Bose–Bose mixture on the nbo net at filling 1/2 + 1/2

Each site of the infinite nbo net (the face and edge centres of a cubic lattice, with square-planar bonds) holds any number of bosons a and b, with n = n_a + n_b. A site has 4 neighbours.
H = −Σ_⟨ij⟩ K_ij + Σ u_i, with K_ij = a_i†a_j + ½b_i†b_j + h.c. and u = 8n_a(n_a − 1) + 16n_b(n_b − 1) + 24n_a n_b.
Bound e, the lowest energy per site at mean density ⟨n_a⟩ = 1/2 and ⟨n_b⟩ = 1/2.

Bounds and percentage ranges are rounded outwards (lower ends down, upper ends up). Gaps and other percentages come from the printed numbers.

Anderson's bound writes H as a sum of overlapping cluster Hamiltonians h, each at least its lowest level. A chemical potential handles the density: replacing u by v = u − 0.69n_a − 2.1n_b shifts e by −1.395. Each h conserves N = Σ n, so small N can be diagonalized (levels at or near the minimum are rounded down, to certified floors). For the tail of large N, h is bounded by a sum of one-site floors, since K_ij ≤ κ_i + κ_j with κ = n_a + ½n_b, and minimizing over the composition gives u ≥ 8n² − 8n_a − 16n_b. Of the coefficients of n_a and n_b, the lower is used for n.
A bond has h = −K₁₂ + ¼(v₁ + v₂). On |a, b⟩, |ab, 0⟩ (symmetrized) it is [−0.6975, −3/2; −3/2, 5.3025]. For N = 0…4 the lowest levels, with their (N_a, N_b), are 0, −1.1726 (1, 0), −1.1735 (2, 0), 1.191 (3, 0), 5.253 (4, 0). For whole n the floor is 2n² − 5.025n ≥ 5n − 12.075 on each end, so h ≥ 5N − 24.15, which is at least 0.85 from N = 5 on. So e ≥ 1.395 + 2 × (−1.1735) ≥ −0.952.

For the star of bonds around a site, let h be 0.69u − 4.32n_a − 5.04n_b at the centre, plus the mean of 0.31u − 0.53n_a − 0.59n_b − 2K over its 4 neighbours. For N = 0…8 the lowest levels, with their (N_a, N_b), are 0, −5.091 (0, 1), −5.325 (1, 1), −5.527 (2, 1), −5.719 (4, 0), −5.7284 (0, 5), −5.239 (6, 0), −4.472 (7, 0), −3.459 (8, 0), and none is below −2.177 from there to N = 15. For whole n the floor is 5.52n² − 17.08n ≥ 3n − 18.08 on the centre and 0.62n² − 1.6375n ≥ 3n − 8.63 on each of 4 tips, so h ≥ 3N − 52.6, which is at least −4.6 from N = 16 on. The stars add up to H with u replaced by u − 4.85n_a − 5.63n_b, so e ≥ 5.24 − 5.7284 ≥ −0.489.

Trial states bound e from above. The best Gutzwiller product of one-site states that was found without phase separation has n = 1. On-site energy 0 and hopping 0 give e ≤ 0.000. Products of clusters of 2 sites, holding 1/4 of the bonds, give −0.069. Those of 3 sites, holding 1/3 of the bonds, give −0.092. Separating the species, each at density 1, in a Mott state dressed with particle–hole pairs, gives 1/2 × (−0.454) + 1/2 × (−0.062), or e ≤ −0.258.

In the table, a cluster's bonds first have equal weights within a class, each with its share of its ends. Then each u, n_a, n_b and bond gets its own weight. The chemical potential is optimized for every entry. Sectors up to the listed N are certified one by one, on symmetric states, which hold the lowest level by Perron–Frobenius. Gaps from the reweighted bounds to −0.258 are relative to T = 0.468, the size of the retained hopping energy in the phase-separated state.
clusters | sites | N ≤ | states in the largest sector | e ≥ (equal) | e ≥ (reweighted) | gap | seconds
bonds | 2 | 18 | 50 | −0.952 | −0.952 | 148% | 0.4
pairs of adjacent bonds | 3 | 8 | 117 | −0.726 | −0.688 | 92% | 0.5
stars | 5 | 16 | 12604 | −0.522 | −0.488 | 49% | 56

Once averaged over the lattice's symmetries, a state has the same ⟨n⟩, ⟨u⟩ and ⟨K⟩ throughout each class, and reweighting exploits that. The optimum of the equally weighted stars has these uncertified averages:
part | averages | its best share of the class's u or K
α: 1 site of degree 4 | ⟨n⟩ = 1.00, ⟨u⟩ = 0.77 | 0.69
β: 4 sites of degree 1 | ⟨n⟩ = 1.00, ⟨u⟩ = 0.44 | 0.31
4 bonds α–β | ⟨K⟩ = 0.56 | 1.00
After reweighting, ⟨u⟩ = 0.64 on sites and ⟨K⟩ = 0.56 on bonds. Leaving the weights of n or of u unoptimized gives −0.502 or −0.521. With all weights free, also making equivalent sites agree on every P(n) up to n = 4 gives −0.487. At the reweighted optimum (−0.488) the 5-site cluster has N = 5. Thus −0.487 ≤ e ≤ −0.258, and the Gutzwiller bound is too high by 55% to 105% of T.

With the hopping scaled by s, using reweighted pairs of adjacent bonds:
s | e ≥ | Gutzwiller e ≤
1/4 | −0.040 | 0.000
1/2 | −0.166 | 0.000
3/4 | −0.385 (limited by the tail) | 0.000
5/4 | −1.058 (limited by the tail) | −0.064
3/2 | −1.479 | −0.262
2 | −2.429 | −0.908
As e is concave in s, the true hopping energy at s = 1 is at least (−2.429 + 0.258)/1 = −2.171 and at most (−0.258 + 0.04)/0.75 < −0.290.